A massless particle in a sum of two powers: local-energy bounds for a nonlocal operator

In the continuum in three dimensions (ħ = c = 1), H = |p| + V(r), where |p| = √(−∇²) and V = r² + 4r^(3/2). Bound the lowest level E for ℓ = 0, ℓ = 1 and ℓ = 3. Gaps are relative to the kinetic energy.

Bounds are rounded outwards (lower ones down, upper ones up). Gaps come from the printed numbers.

Dividing out r^ℓ turns each sector into the radial problem in D = 3 + 2ℓ dimensions. The kernel of |p| is negative off the diagonal, so Barta's inequality survives: E ≥ inf L, with L = V + (|p|ψ)/ψ, for any positive ψ. Take ψ = z^h Q(z), with z = a²/(a² + r²), h = (D + 1)/2 and a polynomial Q. Since z^h is the Poisson kernel, |p| acts on it by a derivative in a, and further derivatives give |p|z^(h+j) = z^h Tⱼ(z)/a, with T₀ = 2hz − 1 and Tⱼ₊₁ = Tⱼ + [Tⱼ/2 − (1 − z)(hTⱼ + zTⱼ′)]/(h + j). For each number of terms, a is chosen anew and linear programs choose Q, which is rounded to integers, and interval arithmetic proves each infimum. The tables show L at a few radii, the Ritz upper bound from the same functions, and the gap between the two bounds.

For ℓ = 0, D = 3, and the recursion starts with T₀ = −1 + 4z, T₁ = −1/4 − 2z + 6z², T₂ = −1/8 − z/2 − 3z² + 8z³ and T₃ = −5/64 − z/4 − 3z²/4 − 4z³ + 10z⁴.
- a = 0.6 and Q = 1 give L = V + (−5 + 20z)/3 ≥ 3.88, tightest at r ≈ 0.58. This ψ has ⟨|p|⟩ = 5/2 and ⟨V⟩ ≈ 2.0032.
- a = 0.8 and Q = 1 + 2z give L = V + (−15 + 120z²)/(8Q) ≥ 4.07, tightest at r ≈ 0.53.
- a = 1 and Q = 1 + 861z + 2654z² give L = V + (−548 − 3045z − 2796z² + 21232z³)/Q ≥ 4.21, tightest at r ≈ 0 and 0.54.
- a = 1 and Q = 1 − 9z + 59z² − 16z³ give L = V + (−39 − 28z − 1752z² + 4288z³ − 1280z⁴)/(8Q) ≥ 4.246, tightest at r ≈ 0 and 0.64.
- a = 0.8 and Q = 7 − 116z + 886z² − 1372z³ + 881z⁴ − 204z⁵ give L ≥ 4.3085, tightest at r ≈ 0.39.
terms | L(0.08) | L(0.25) | L(0.5) | L(1.2) | L(2.5) | lower | upper | gap | lower bound's time
1 | 4.98 | 4.58 | 3.93 | 6.36 | 20.76 | 3.88 | 4.504 | 24% | 7 ms
2 | 4.40 | 4.31 | 4.08 | 6.42 | 20.59 | 4.07 | 4.339 | 10% | 0.1 s
3 | 4.27 | 4.30 | 4.22 | 5.69 | 16.39 | 4.21 | 4.323 | 4.3% | 0.2 s
4 | 4.295 | 4.351 | 4.277 | 4.948 | 12.318 | 4.246 | 4.3196 | 2.8% | 0.2 s
6 | 4.3419 | 4.3261 | 4.3142 | 4.431 | 8.159 | 4.3085 | 4.3193 | 0.41% | 0.3 s
With up to eight terms Ritz reaches 4.3193, which leaves a gap of 0.41% of the kinetic energy, itself about 2.65.

For ℓ = 1, D = 5, and the recursion starts with T₀ = −1 + 6z, T₁ = −1/6 − 2z + 8z², T₂ = −1/16 − 3z/8 − 3z² + 10z³ and T₃ = −1/32 − 3z/20 − 3z²/5 − 4z³ + 12z⁴.
- a = 0.8 and Q = 1 give L = V + (−5 + 30z)/4 ≥ 5.76, tightest at r ≈ 0.59. This ψ has ⟨|p|⟩ = 25/8 and ⟨V⟩ ≈ 3.2963.
- a = 1 and Q = 1 + 3416z give L = V + (−1711 − 20478z + 81984z²)/(3Q) ≥ 5.83, tightest at r ≈ 0 and 0.51.
- a = 1.2 and Q = 3 − 14z + 20z² give L = V + (−115 + 2310z − 10320z² + 12000z³)/(72Q) ≥ 5.978, tightest at r ≈ 0 and 0.95.
- a = 1.2 and Q = 1 − 6z + 9z² + 8z³ give L = V + (−65 + 1074z − 6384z² + 4640z³ + 7680z⁴)/(96Q) ≥ 6.021, tightest at r ≈ 0.78.
- a = 1 and Q = 54 − 476z + 1372z² − 318z³ − 944z⁴ + 558z⁵ give L ≥ 6.0743, tightest at r ≈ 0.47, 0.82 and 1.4.
terms | L(0.12) | L(0.4) | L(0.8) | L(1.5) | L(4) | lower | upper | gap | lower bound's time
1 | 6.27 | 5.92 | 6.00 | 10.01 | 47.04 | 5.76 | 6.422 | 18% | 7 ms
2 | 5.90 | 5.87 | 6.11 | 9.52 | 43.66 | 5.83 | 6.109 | 7.5% | 0.1 s
3 | 6.061 | 6.123 | 5.997 | 7.881 | 48.09 | 5.978 | 6.085 | 2.9% | 0.2 s
4 | 6.105 | 6.131 | 6.022 | 6.208 | 47.69 | 6.021 | 6.0803 | 1.6% | 0.2 s
6 | 6.1191 | 6.0767 | 6.0745 | 6.0884 | 47.59 | 6.0743 | 6.07941 | 0.14% | 0.3 s
With up to eight terms Ritz reaches 6.07939, which leaves a gap of 0.14% of the kinetic energy, itself about 3.73.

For ℓ = 3, D = 9, and the recursion starts with T₀ = −1 + 10z, T₁ = −1/10 − 2z + 12z², T₂ = −1/40 − z/4 − 3z² + 14z³ and T₃ = −1/112 − z/14 − 3z²/7 − 4z³ + 16z⁴.
- a = 1 and Q = 1 give L = V + (−1 + 10z) ≥ 8.54, tightest at r ≈ 0.68. This ψ has ⟨|p|⟩ = 9/2 and ⟨V⟩ ≈ 4.837001.
- a = 1 and Q = 1 + 24z give L = V + (−17 − 190z + 1440z²)/(5Q) ≥ 8.64, tightest at r ≈ 0.83.
- a = 1.2 and Q = 1 − 9z + 24z² give L = V + (−7 + 220z − 1800z² + 3360z³)/(12Q) ≥ 8.77, tightest at r ≈ 0.85.
- a = 1.2 and Q = 9 − 65z + 141z² − 54z³ give L = V + (−776 + 26405z − 165180z² + 306600z³ − 120960z⁴)/(168Q) ≥ 8.848, tightest at r ≈ 0 and 0.86.
- a = 1.2 and Q = 1 + 10913z − 82994z² + 223449z³ − 214716z⁴ + 72159z⁵ give L ≥ 8.89257, tightest at r ≈ 1.3.
terms | L(0.15) | L(0.5) | L(1) | L(2) | L(5) | lower | upper | gap | lower bound's time
1 | 9.03 | 8.66 | 9.00 | 16.31 | 69.11 | 8.54 | 9.338 | 15% | 10 ms
2 | 9.85 | 9.12 | 8.82 | 15.40 | 67.41 | 8.64 | 8.924 | 5.2% | 0.1 s
3 | 9.30 | 9.04 | 8.84 | 11.81 | 69.75 | 8.77 | 8.901 | 2.4% | 0.3 s
4 | 8.955 | 8.969 | 8.871 | 12.944 | 69.95 | 8.848 | 8.8980 | 0.92% | 0.3 s
6 | 8.9527 | 8.89722 | 8.89303 | 14.284 | 69.01 | 8.89257 | 8.89597 | 0.062% | 0.6 s
With up to eight terms Ritz reaches 8.89592, which leaves a gap of 0.061% of the kinetic energy, itself about 5.46.

The step from ℓ = 0 to ℓ = 1 is between 1.755 and 1.771.